A wire network of nine cells at flux 1/4 per square

· 1 2 ·
3 4 4 5
6 7 8 ·
9 · · ·

Equal digits mark the unit squares of one cell, and thin wires follow the cells' outlines. With f = 1/4 flux quanta per square, bound the lowest eigenvalue λ of (−i d/ds − a)², where a is the vector potential along a wire and junctions are Kirchhoff. In a superconductor, λ sets the Little–Parks shift of Tc.

Bounds are rounded outwards (lower ones down, upper ones up). Percentages come from the printed bounds.

From the picture's lower left corner, the junctions are at A(2, 4), B(1, 3), C(2, 3), D(3, 3), E(0, 2), F(1, 2), G(2, 2), H(3, 2), I(0, 1), J(1, 1), K(2, 1). A ring of length P whose flux is δ from an integer costs at least (2πδ/P)². Share out each wire's kinetic energy among rings:

cells enclosed | wires | P | flux | level | share | share×level ≥
1 | AB AC BC | 4 | 1/4 | π²/64 | 1/2 | 0.077
2 | AC AD CD | 4 | 1/4 | π²/64 | 1/2 | 0.077
3 | BE BF EF | 4 | 1/4 | π²/64 | 1/2 | 0.077
5 | DH DH′ | 4 | 1/4 | π²/64 | 1 | 0.154
7 | FG FJ GK JK | 4 | 1/4 | π²/64 | 1/4 | 0.038
8 | GH GK HK | 4 | 1/4 | π²/64 | 1/2 | 0.077
9 | IJ IJ′ | 4 | 1/4 | π²/64 | 1/2 | 0.077
1, 2 | AB AD BC CD | 6 | 1/2 | π²/36 | 1/2 | 0.137
3, 6 | BE BF EI FJ IJ | 6 | 1/2 | π²/36 | 1/4 | 0.068
6, 7 | EF EI FG GK IJ JK | 6 | 1/2 | π²/36 | 1/4 | 0.068
6, 9 | EF EI FJ IJ′ | 6 | 1/2 | π²/36 | 1/4 | 0.068
7, 8 | FG FJ GH HK JK | 6 | 1/2 | π²/36 | 1/4 | 0.068
3, 6, 7, 8, 9 | BE BF EI FG GH HK IJ′ JK | 12 | 5/4 | π²/576 | 1/4 | 0.004

No wire's shares may exceed 1 in all, and each wire collects share×level from every ring through it. The phase θ is for later.

wire | cells beside it | ℓ | θ = 2πf∫x dy | share used | cost per probability
AB | 1 | 2 | −π/2 | 1 | 0.077 + 0.137 = 0.214
AC | 1, 2 | 1 | −π | 1 | 0.077 + 0.077 = 0.154
AD | 2 | 2 | −3π/2 | 1 | 0.077 + 0.137 = 0.214
BC | 1, 4 | 1 | 0 | 1 | 0.077 + 0.137 = 0.214
BE | 3 | 2 | 0 | 1 | 0.077 + 0.068 + 0.004 = 0.149
BF | 3, 4 | 1 | −π/2 | 1 | 0.077 + 0.068 + 0.004 = 0.149
CD | 2, 4 | 1 | 0 | 1 | 0.077 + 0.137 = 0.214
DH | 4, 5 | 1 | −3π/2 | 1 | 0.154
DH′ | 5 | 3 | −2π | 1 | 0.154
EF | 3, 6 | 1 | 0 | 1 | 0.077 + 0.068 + 0.068 = 0.213
EI | 6 | 1 | 0 | 1 | 0.068 + 0.068 + 0.068 + 0.004 = 0.208
FG | 4, 7 | 1 | 0 | 1 | 0.038 + 0.068 + 0.068 + 0.004 = 0.178
FJ | 6, 7 | 1 | −π/2 | 1 | 0.038 + 0.068 + 0.068 + 0.068 = 0.242
GH | 4, 8 | 1 | 0 | 1 | 0.077 + 0.068 + 0.004 = 0.149
GK | 7, 8 | 1 | −π | 1 | 0.038 + 0.077 + 0.068 = 0.183
HK | 8 | 2 | −3π/2 | 1 | 0.077 + 0.068 + 0.004 = 0.149
IJ | 6, 9 | 1 | 0 | 1 | 0.077 + 0.068 + 0.068 = 0.213
IJ′ | 9 | 3 | π/2 | 1 | 0.077 + 0.068 + 0.004 = 0.149
JK | 7 | 1 | 0 | 1 | 0.038 + 0.068 + 0.068 + 0.004 = 0.178

The cheapest wire bounds the whole, so λ ≥ 0.149, set by BE, BF, GH, HK and IJ′. From above, London's trial state has constant modulus. If its phase winds (0, 0, 0, 1, 0, 0, 0, 0, 0) times around the cells, its loop currents 2πj obey Kirchhoff's equations, with lengths as resistances and winding − flux as the source:

4j₁ − j₂ − j₄ = −1/4
−j₁ + 4j₂ − j₄ = −1/4
4j₃ − j₄ − j₆ = −1/4
−j₁ − j₂ − j₃ + 6j₄ − j₅ − j₇ − j₈ = 1 − 1/2
−j₄ + 4j₅ = −1/4
−j₃ + 4j₆ − j₇ − j₉ = −1/4
−j₄ − j₆ + 4j₇ − j₈ = −1/4
−j₄ − j₇ + 4j₈ = −1/4
−j₆ + 4j₉ = −1/4

Thus j ≈ (−0.0867, −0.0867, −0.1009, −0.0101, −0.0650, −0.1436, −0.1250, −0.0963, −0.0984), and Σj×(right side) ≈ 0.1956. Times 4π², over the total length 27, this gives λ ≤ 0.2860. The windings (0, 0, 0, 1, 0, 1, 0, 0, 0) give the next-lowest value, 0.3301.

Solving on each wire gives an exact count. The levels below k² number Σ⌊kℓ/π⌋ plus the negative pivots of the Hermitian matrix with diagonal Σ cot kℓ and off-diagonals −Σexp(iθ)/sin kℓ.

Here every kℓ is below π, so only the pivots count.

k | pivots, A to K | count
0.4926 | 3.19, 4.60, 3.08, 2.56, 3.92, 4.69, 4.64, 1.21, 2.08, 2.72, 0.0059 | 0
0.4927 | 3.19, 4.60, 3.08, 2.56, 3.92, 4.68, 4.63, 1.21, 2.08, 2.71, −0.00085 | 1

The count gives 0.242654 ≤ λ ≤ 0.242754. The rings reach 61% of that upper bound, and London's exceeds it by 18%.

The three methods at this and other fields:

flux f | rings' bound, best shares | λ | London's bound | windings
1/20 | 0.0172 | 0.0268 to 0.0269 | 0.0271 | (0, 0, 0, 0, 0, 0, 0, 0, 0)
1/10 | 0.0479 | 0.105 to 0.106 | 0.109 | (0, 0, 0, 0, 0, 0, 0, 0, 0)
1/5 | 0.0986 | 0.180 to 0.181 | 0.193 | (0, 0, 0, 1, 0, 0, 0, 0, 0)
1/4 | 0.154 | 0.242654 to 0.242754 | 0.286 | (0, 0, 0, 1, 0, 0, 0, 0, 0)
3/10 | 0.156 | 0.308 to 0.309 | 0.368 | (0, 0, 0, 1, 0, 1, 0, 0, 0)
2/5 | 0.211 | 0.445 to 0.446 | 0.528 | (0, 1, 0, 1, 0, 1, 0, 0, 0)
1/2 | 0.342 | 0.493 to 0.494 | 0.578 | (0, 1, 0, 1, 1, 1, 0, 1, 0)